4-state Potts model on the square lattice, with J₁, J₂ and J₄

The infinite square lattice consists of the integer points (x, y), with metric R² = x² + y². Each site has one of 4 colours s, and H = Σ J δ(sᵢ, sⱼ), counting each pair once, with couplings labelled by symmetry class.

class | R² | example | pairs per site
1 | 1 | (0,0) to (1,0) | 2
2 | 2 | (0,0) to (1,1) | 2
4 | 5 | (0,0) to (2,1) | 4

Bound the ground-state energy per site, E₀, for (J₁, J₂, J₄) = (3, 1, −3), (−6, 1, 1), (3, −1, −1), (−20, 9, 6) and (−5, −2, 4).

With spatial averages P = ⟨δ(sᵢ, sⱼ)⟩, the energy per site is E = 2J₁P₁ + 2J₂P₂ + 4J₄P₄. An inequality that holds in every state of a small cluster can be averaged over all the cluster's symmetry images. That makes it a linear constraint on these moments in any configuration, periodic or not. Below, a, b, c, … are the values on a cluster's sites, in order, and brackets give the classes of their pairs. Each step adds a constraint that the last optimum violates, and minimizes E again. The steps were picked from a wider search, with the final certificate known.

For (3, 1, −3), E = 6P₁ + 2P₂ − 12P₄. Term by term, E ≥ −12 at the moments (P₁, P₂, P₄) = (0, 0, 1).
On the triangle a (0,0), b (2,1), c (1,2) [bc in class 2; ab, ac in 4], weights −1, 1, 1 give ⟨Σ N²⟩ = 3 + 2P₂ − 4P₄ ≥ 1, or L₁ = 1 + P₂ − 2P₄ ≥ 0. Here N is the total weight of the sites of one colour, and 4 integers with a given sum have the least Σ N² when as equal as possible. It was −1 at the last optimum; now linear programming gives E ≥ −10 at (0, 1, 1).
On the triangle a (0,0), b (1,0), c (2,1) [ab in 1; bc in 2; ac in 4], weights 1, 1, −1 give ⟨Σ N²⟩ = 3 + 2P₁ − 2P₂ − 2P₄ ≥ 1, or L₂ = 1 + P₁ − P₂ − P₄ ≥ 0. It was −1; now E ≥ −22/3 at (0, 1/3, 2/3).
On a (−1,−1), b (0,0), c (1,0), d (0,1) [bc, bd in 1; ab, cd in 2; ac, ad in 4], weights −1, 1, 1, 1 give ⟨Σ N²⟩ = 4 + 4P₁ − 4P₄ ≥ 1+1, or L₃ = 1 + 2P₁ − 2P₄ ≥ 0. It was −1/3; now E ≥ −13/2 at (1/4, 1/2, 3/4).
The certificate is E + 13/2 = 3L₁ + L₂ + (5/2)L₃, in which no term is negative. From above, a search of periodic cells suggests colour 1 where 2x + y ≡ 0, 1 mod 4; otherwise colour 2 (4-site cell). Per cell 2 of 8, 4 of 8 and 12 of 16 pairs are alike, which matches the optimum, so E₀ = −13/2.
Relative to the ordering energy (a uniformly random configuration’s energy minus this one’s), −1 + 13/2 = 11/2, the gap went 100%, 64%, 15%, 0, and dropping one constraint reopens it to 45% (L₁), 9.1% (L₂) or 15% (L₃). For general couplings the multipliers are −J₁ − 2J₄ on L₁, −J₁ − 2J₂ − 2J₄ on L₂ and (3J₁ + 2J₂ + 2J₄)/2 on L₃. Varying J₄ alone, the proof holds for −11/2 ≤ J₄ ≤ −5/2. Below −11/2 the structure is beaten by colour 1 everywhere, with moments (1, 1, 1). Above −5/2 it is beaten by colour 1 where 2x + y ≡ 0 mod 4; colour 2 for 1; colour 3 for 3; otherwise colour 4 (4-site cell), with moments (0, 0, 1/2).

For (−6, 1, 1), E = −12P₁ + 2P₂ + 4P₄. With L₁ to L₃, E ≥ −12 at (1, 0, 0).
On (0,0), (1,0), (0,1) [ab, ac in 1; bc in 2], weights −1, 1, 1 give ⟨Σ N²⟩ = 3 − 4P₁ + 2P₂ ≥ 1, or L₄ = 1 − 2P₁ + P₂ ≥ 0. It was −1; now E ≥ −10 at (1, 1, 0).
On the sites of L₂, weights 1, −1, 1 give ⟨Σ N²⟩ = 3 − 2P₁ − 2P₂ + 2P₄ ≥ 1, or L₅ = 1 − P₁ − P₂ + P₄ ≥ 0. It was −1; now E ≥ −22/3 at (2/3, 1/3, 0).
On the sites of L₃, weights 1, −1, 1, 1 give ⟨Σ N²⟩ = 4 − 4P₁ + 4P₄ ≥ 1+1, or L₆ = 1 − 2P₁ + 2P₄ ≥ 0. It was −1/3; now E ≥ −7 at (3/4, 1/2, 1/4).
The certificate is E + 7 = 4L₄ + 2L₅ + L₆. Take colour 1 where y ≡ 0, 1 mod 4; otherwise colour 2 (4-site cell). Per cell 6 of 8, 4 of 8 and 4 of 16 pairs are alike, which matches the optimum, so E₀ = −7.
Relative to the ordering energy, −3/2 + 7 = 11/2, the gap went 91%, 55%, 6.1%, 0, and dropping one constraint reopens it to 55% (L₄), 18% (L₅) or 6.1% (L₆). The simpler choice of colour 1 where y ≡ 0 mod 3; colour 2 for 1; otherwise colour 3 (3-site cell) has moments (1/2, 0, 0), so the certificate's nonzero term is L₅ = 1/2, and it lies 2·(1/2) = 1 above the lower bound.

For (3, −1, −1), E = 6P₁ − 2P₂ − 4P₄. With L₁ to L₆, E ≥ −3 at (0, 1/2, 1/2).
The certificate is E + 3 = 2L₂ + L₃ + 2P₁. Take colour 1 where x − y ≡ 0 mod 3; colour 2 for 1; otherwise colour 3 (3-site cell). Per cell 0 of 6, 3 of 6 and 6 of 12 pairs are alike, which matches the optimum, so E₀ = −3.
Relative to the ordering energy, 3, dropping one constraint reopens the gap to 33% (L₂) or 11% (L₃). As P₄ = 1/2 − (1/2)L₃ + P₁, any configuration within ε of E₀ has 1/2 − (1/2)ε ≤ P₄ ≤ 1/2 + (1/2)ε.

For (−20, 9, 6), E = −40P₁ + 18P₂ + 24P₄. With L₁ to L₆, E ≥ −20 at (1/2, 0, 0).
The certificate is E + 20 = 18L₄ + 2L₆ + 20P₄. Take colour 1 where y ≡ 0 mod 3; colour 2 for 1; otherwise colour 3 (3-site cell). Per cell 3 of 6, 0 of 6 and 0 of 12 pairs are alike, which matches the optimum, so E₀ = −20.
Relative to the ordering energy, 1/2 + 20 = 41/2, dropping one constraint reopens the gap to 39% (L₄) or 3.3% (L₆). For general couplings the multipliers are 2J₂ on L₄, −J₁ − 2J₂ on L₆ and 2J₁ + 4J₂ + 4J₄ on P₄. Varying J₂ alone, the proof holds for 4 ≤ J₂ ≤ 10. Below 4 the structure is beaten by colour 1 where y ≡ 0, 1 mod 4; otherwise colour 2 (4-site cell), with moments (3/4, 1/2, 1/4).

For (−5, −2, 4), E = −10P₁ − 4P₂ + 16P₄. With L₁ to L₆, E ≥ −7 at (1/2, 1/2, 0).
On a (0,0), b (2,0), c (0,1), d (1,1), e (1,2), with [ab] for δ(a, b), add these lines, whose means follow the arrows:
  −([ac] + [cd]) − 2[de] → −4P₁
  −[ad] − 2[bd] → −3P₂
  2([ae] + [bc] + [be]) → 6P₄
Over 4⁵ states the least sum is −3, so L₇ = 3 − 4P₁ − 3P₂ + 6P₄ ≥ 0. It was −1/2; now E ≥ −19/3 at (1/2, 1/3, 0).
On a (0,−1), b (2,−1), c (0,0), d (1,0), e (2,0), f (0,1), g (1,1), k (2,1), l (0,2), m (2,2), add:
  −([cd] + [de] + [fg] + [gk]) − 2[dg] → −6P₁
  −([ad] + [bd] + [gl] + [gm]) → −4P₂
  [ae] + [ag] + [bc] + [bg] + [ck] + [dl] + [dm] + [ef] + [fm] + [kl] → 10P₄
Over 4¹⁰ states the least sum is −4, so L₈ = 2 − 3P₁ − 2P₂ + 5P₄ ≥ 0. It was −1/6; now E ≥ −6 at (1/2, 1/4, 0).
The certificate is E + 6 = 2L₆ + 2L₈ + 2P₄. Take colour 1 at (0,0), (3,0), (0,3), (3,3); colour 2 at (1,0), (2,0), (1,3), (2,3); colour 3 at (1,1), (2,1), (1,2), (2,2); otherwise colour 4, with periods (4,0), (0,4) (16-site 4×4 cell). Per cell 16 of 32, 8 of 32 and 0 of 64 pairs are alike, which matches the optimum, so E₀ = −6.
Relative to the ordering energy, 1/2 + 6 = 13/2, the gap went 15%, 5.1%, 0, and dropping one constraint reopens it to 4.4% (L₆) or 5.1% (L₈). The simpler choice of colour 1 where y ≡ 0, 1 mod 4; otherwise colour 2 (4-site cell) has moments (3/4, 1/2, 1/4), so the certificate's nonzero term is P₄ = 1/4, and it lies 2·(1/4) = 1/2 above the lower bound.

The searches whose results were kept took 2 s.